Bounds on ground-state correlations in the pair-hopping model on a chain with hexagons and five sites per cell at n = 1

Spin-½ electrons move on an infinite one-dimensional lattice with sites A, B, C, D and E in each cell. Each cell's bonds, with the far end's cell offset in brackets, are of three types:
  α: A–C, B–D
  β: A–E, B–E
  γ: A–A(1), B–B(1)
Coordination numbers are 4 for A and B, 1 for C and D, and 2 for E.

  H = Σ_bonds [−t T_ij − W P_ij],

with T_ij = Σ_σ (c†_iσ c_jσ + h.c.), q_i = n_i − 1 and P_ij = c†_i↑ c†_i↓ c_j↓ c_j↑ + h.c. Here t = 1 and W = 1. There is n = 1 electron per site, and e is the ground-state energy per site. What can be proved about ⟨S(A0)·S(C0)⟩ and ⟨q(A0)²⟩, with S_i the spin at i, and about other local means, in any ground state averaged over the translations and point symmetries of H? Sites are named by position, so B1 is site B of cell 1.

Bounds and proved ranges are rounded outwards (lower ends down, upper ends up). Percentages and ratios come from the printed numbers.

Averaging also over spin rotations and the particle–hole symmetry changes none of the means bounded here. The state's expectation values (moments) have the given density, and obey four more kinds of constraint. Minimizing and maximizing a mean over all symmetric moments that do so is a semidefinite program, whose dual certifies the range.

Positivity: ⟨O†O⟩ ≥ 0 for every O on one bond, and for all linear combinations of the following. Operators are taken from windows: those of radius 0 to 4, counted in bonds, around the sites A0 A1 hold 2, 8, 16, 26 and 36 sites. The largest supplies c_i; b_i. That of radius 1 supplies S_i; {n_i, n_i²}; c_i c_i; c†_i c_j; c_i c_j; q_i c_j; S_i c_j; c†_i c_j c_j; S_i S_j. Here a pair i, j is a bond; b_iσ = (2n_i,−σ − 1)c_iσ. Adjoints and all spin components are included. These involve 784 moments and give e ≥ −1.5199.

Energy: a ground state lies below every trial state. Uncorrelated sites, filled at random, have energy 0. A BCS state (on-site pair amplitudes up to 0.26) gives e ≤ −1.4243. Matrix-product states of bond dimension 16, 40 and 100 give e ≤ −1.3882, −1.4428 and −1.4565. So the moments' energy is held below −1.4565.

Stationarity: ⟨[H, O]⟩ = 0 for every number-conserving O. A search among O of low degree gave eleven independent equations with no new moments, raising the bound to −1.5186.

Stability: the state is a ground state of H − μN for some chemical potential μ, so ⟨O†[H − μN, O]⟩ ≥ 0. This is imposed for linear combinations of one-site operators from the window of radius 1. Particle–hole symmetry allows μ = 0, so they may add or remove particles. For Hermitian O it is the sum rule ⟨[O, [H, O]]⟩ ≥ 0:
  O = q(A0) gives ⟨T(A0,C0)⟩ + 4⟨P(A0,C0)⟩ + ⟨T(A0,E0)⟩ + 4⟨P(A0,E0)⟩ + 2⟨T(A0,A1)⟩ + 8⟨P(A0,A1)⟩ ≥ 0;
  O = q(A0)² gives ⟨T(A0,C0)⟩ + ⟨T(A0,E0)⟩ + 2⟨T(A0,A1)⟩ ≥ 0.

The table has the proved ranges as constraints are added, and then as some are weakened again.
constraints | ⟨S(A0)·S(C0)⟩ | ⟨q(A0)²⟩ | seconds
single bonds and energy | −0.685 to 0.205 | 0.086 to 0.998 | <0.1
positivity and energy | −0.251 to −0.023 | 0.479 to 0.813 | 3
+ stationarity | −0.221 to −0.052 | 0.542 to 0.743 | 2
+ stability | −0.221 to −0.052 | 0.542 to 0.743 | 2
all four, with the mean-field ceiling −1.4243 | −0.245 to −0.033 | 0.519 to 0.763 | 2
no energy ceiling | −0.262 to −0.023 | 0.498 to 0.826 | 2
no energy ceiling and no stability | −0.496 to 0.250 | 0.000 to 1.000 | 2
For ⟨S(A0)·S(C0)⟩, stationarity narrows the range by 26%. With no ceiling it is 1.4 times as wide, and there stability cuts 68% of the range. For ⟨q(A0)²⟩, stationarity narrows the range by 40%. With no ceiling it is 1.6 times as wide, and there stability cuts 67% of the range.

With all constraints, the proved ranges are these, beside uncertified values.
mean | bonds apart | proved range | best trial state | mean field
⟨q(A0)²⟩ | 0 | 0.542 to 0.743 | 0.609 | 0.525
⟨q(C0)²⟩ | 0 | 0.344 to 0.888 | 0.708 | 0.624
⟨q(E0)²⟩ | 0 | 0.253 to 0.921 | 0.698 | 0.633
⟨T(A0,C0)⟩ | 1 | 0.846 to 1.571 | 1.390 | 1.413
⟨T(A0,E0)⟩ | 1 | 0.618 to 1.152 | 0.995 | 1.023
⟨T(A0,A1)⟩ | 1 | 0.293 to 0.731 | 0.499 | 0.565
⟨S(A0)·S(C0)⟩ | 1 | −0.221 to −0.052 | −0.152 | −0.187
⟨S(A0)·S(A1)⟩ | 1 | −0.103 to 0.031 | −0.018 | −0.030
⟨S(A0)·S(E0)⟩ | 1 | −0.179 to −0.010 | −0.083 | −0.098
⟨S(A0)·S(A2)⟩ | 2 | −0.138 to 0.138 | −0.0003 | −0.00004
⟨q(A0) q(A1)⟩ | 1 | −0.288 to 0.149 | −0.039 | −0.040
⟨q(A0) q(C0)⟩ | 1 | −0.497 to −0.035 | −0.335 | −0.250
⟨q(A0) q(E0)⟩ | 1 | −0.464 to 0.054 | −0.178 | −0.131
⟨P(A0,E0)⟩ | 1 | 0.144 to 0.556 | 0.259 | 0.189
⟨P(A0,A1)⟩ | 1 | 0.001 to 0.377 | 0.095 | 0.065
⟨P(A0,C0)⟩ | 1 | 0.236 to 0.554 | 0.403 | 0.305

The sign of the spin correlation is antiferromagnetic for ⟨S(A0)·S(C0)⟩ and ⟨S(A0)·S(E0)⟩, and left open for ⟨S(A0)·S(A1)⟩ and ⟨S(A0)·S(A2)⟩. The ranges prove, for instance, ⟨T(A0,C0)⟩ > ⟨T(A0,A1)⟩. They exclude the mean-field value of ⟨q(A0)²⟩. The energy itself is known to 4.3% of the 1.4565 gained over the uncorrelated sites: −1.5186 ≤ e ≤ −1.4565.